Sum-rule bounds on the polarizability of cis-HNSO

HNSO is a chain H–N–S–O with dihedral angle τ (0° is cis), with z pointing from N to S and H in the yz plane on the +y side. It has N–H = 1.03 Å, N–S = 1.54 Å, O–S = 1.48 Å, ∠HNS = 115°, ∠OSN = 120° and τ = 0°. Ĥ is the Coulomb Hamiltonian of 8 electrons (24 more are frozen) in 8 orbitals: 2a″² 12a′² 13a′² 3a″² of Hartree–Fock (RHF) in aug-cc-pVDZ, and the 4 virtual combinations spanning their coupled response to an electric field along z. Its rounded integrals define a finite-basis problem, not the continuum one. Energies are in Eh, with totals counted from E(RHF) = −527.360 Eh. The Fock levels are 2a″ −0.611 (46% on S), 12a′ −0.506 (59% on N), 13a′ −0.471 (57% on O), 3a″ −0.443 (53% on N), v₁ 0.032 (53% on S), v₂ 0.250, v₃ 0.320 and v₄ 0.494. Percentages are uncertified weights of orbitals on atoms and, below, of vectors in excitations i → a of the RHF determinant (only the largest are listed).

ψ is the lowest of 900 ¹A′ states (in Cs). An excited state n, at ω above it, has strength s = |⟨n|Z|ψ⟩|², where Z sums the electrons' coordinates. Bound α_zz = 2Σs/ω in atomic units, from the sums m_k = Σsωᵏ, which are expectation values in ψ, and a sharp floor under ω. Bounds are rounded outwards. Widths are taken from the printed bounds; other table entries, intermediate steps and diagnostics use unrounded values.

Z takes ψ into 899 excited ¹A′ states, as 39% 3a″ → v₁, 20% 12a′ → v₂ and 19% 13a′ → v₃. The lowest (88% 3a″ → v₁) has ω ≥ Δ = 0.268. Both ψ and Δ come from an untimed diagonalization, and are then verified. The sums are m₀ = 7.05351, m₁ = 3.37772, m₂ = 1.81765 and m₃ = 1.09114. Putting every ω at Δ gives Unsöld's α_zz ≤ 2m₀/Δ = 14.107/0.268 ≈ 52.7. The mean is a₁ = m₁/m₀ = 0.47887, so by convexity α_zz ≥ 14.107/0.47887 ≈ 29.4. With the variance b₁² = m₂/m₀ − a₁² ≈ 0.02838, the worst case is a 2×2 matrix with elements a₁, b₁ and a* that has one level at Δ. That needs a* = 0.268 + 0.02838/(0.47887 − 0.268) ≈ 0.4026, so α_zz ≤ 14.107/(0.47887 − 0.02838/0.4026) ≈ 34.6. From m₃ the true element is a₂ ≈ 0.6239, and 14.107/(0.47887 − 0.02838/0.6239) ≈ 32.5 is a lower bound again. In general the sums through m_2k fix k Lanczos steps, and α_zz = 2m₀/(a₁ − b₁²/(a₂ − b₂²/…)). As the derivatives of 1/ω alternate in sign, this is too low when cut off after a_k (Gauss), and too high when closed by the a* that puts a pole at Δ (Radau):
k | a_k | b_k | a* | α_zz ≥ | ≤ | width/middle
1 | 0.4789 | 0.1685 | 0.4026 | 29.4 | 34.6 | 16%
2 | 0.6239 | 0.3850 | 0.9379 | 32.5 | 33.8 | 3.9%
3 | 1.178 | 0.4472 | 1.100 | 33.43 | 33.66 | 0.69%
4 | 1.500 | 0.6148 | 1.213 | 33.588 | 33.637 | 0.15%
5 | 1.759 | 0.7762 | 1.370 | 33.618 | 33.632 | 0.042%
6 | 2.267 | 0.9640 | 1.303 | 33.6253 | 33.6296 | 0.013%

The 6 steps take 4 ms. At k = 2, Gauss puts the rounded strengths 4.921 at 0.368 and 2.132 at 0.735, and Radau 2.287 at 0.268, 4.645 at 0.563 and 0.122 at 1.209. The uncertified spectrum's main lines are 2.11 at 0.269 (88% 3a″ → v₁), 1.24 at 0.504 (91% 12a′ → v₂) and 1.25 at 0.561 (26% 13a′ → v₃). Radau's pole at Δ gives 51% of its bound, and the real level 47% of α_zz. The upper side has 10% of the unrounded slack. The oscillator strengths sum to 2m₁ = 6.76, against 8 active electrons.

For comparison, coupled Hartree–Fock with all electrons and all of aug-cc-pVDZ gives α_zz = 42.1 (uncertified). At a frequency ν < 0.268, 2/ω becomes 1/(ω − ν) + 1/(ω + ν). At k = 6, the ν² coefficient of α_zz lies in [280.57, 281.39], and α_zz(ν) in:
ν | k = 1 | k = 2 | k = 6
0.08 | [30.3, 36.8] | [33.9, 35.8] | [35.565, 35.578]
0.16 | [33.1, 47.0] | [39.0, 44.7] | [44.006, 44.104]
0.24 | [39.3, 120.2] | [53.0, 106.6] | [96.9, 101.9]

Changing N–S from 1.54 Å, with new orbitals:
N–S | Δ | m₀ | a₁ | b₁ | α_zz at k = 1 | at k = 6
1.30 Å | 0.318 | 6.568 | 0.5345 | 0.133 | [24.5, 26.8] | [25.9860, 25.9890]
1.80 Å | 0.215 | 6.200 | 0.3864 | 0.214 | [32.0, 42.6] | [41.6388, 41.6465]

So α_zz rises at each step from 1.30 Å to 1.80 Å.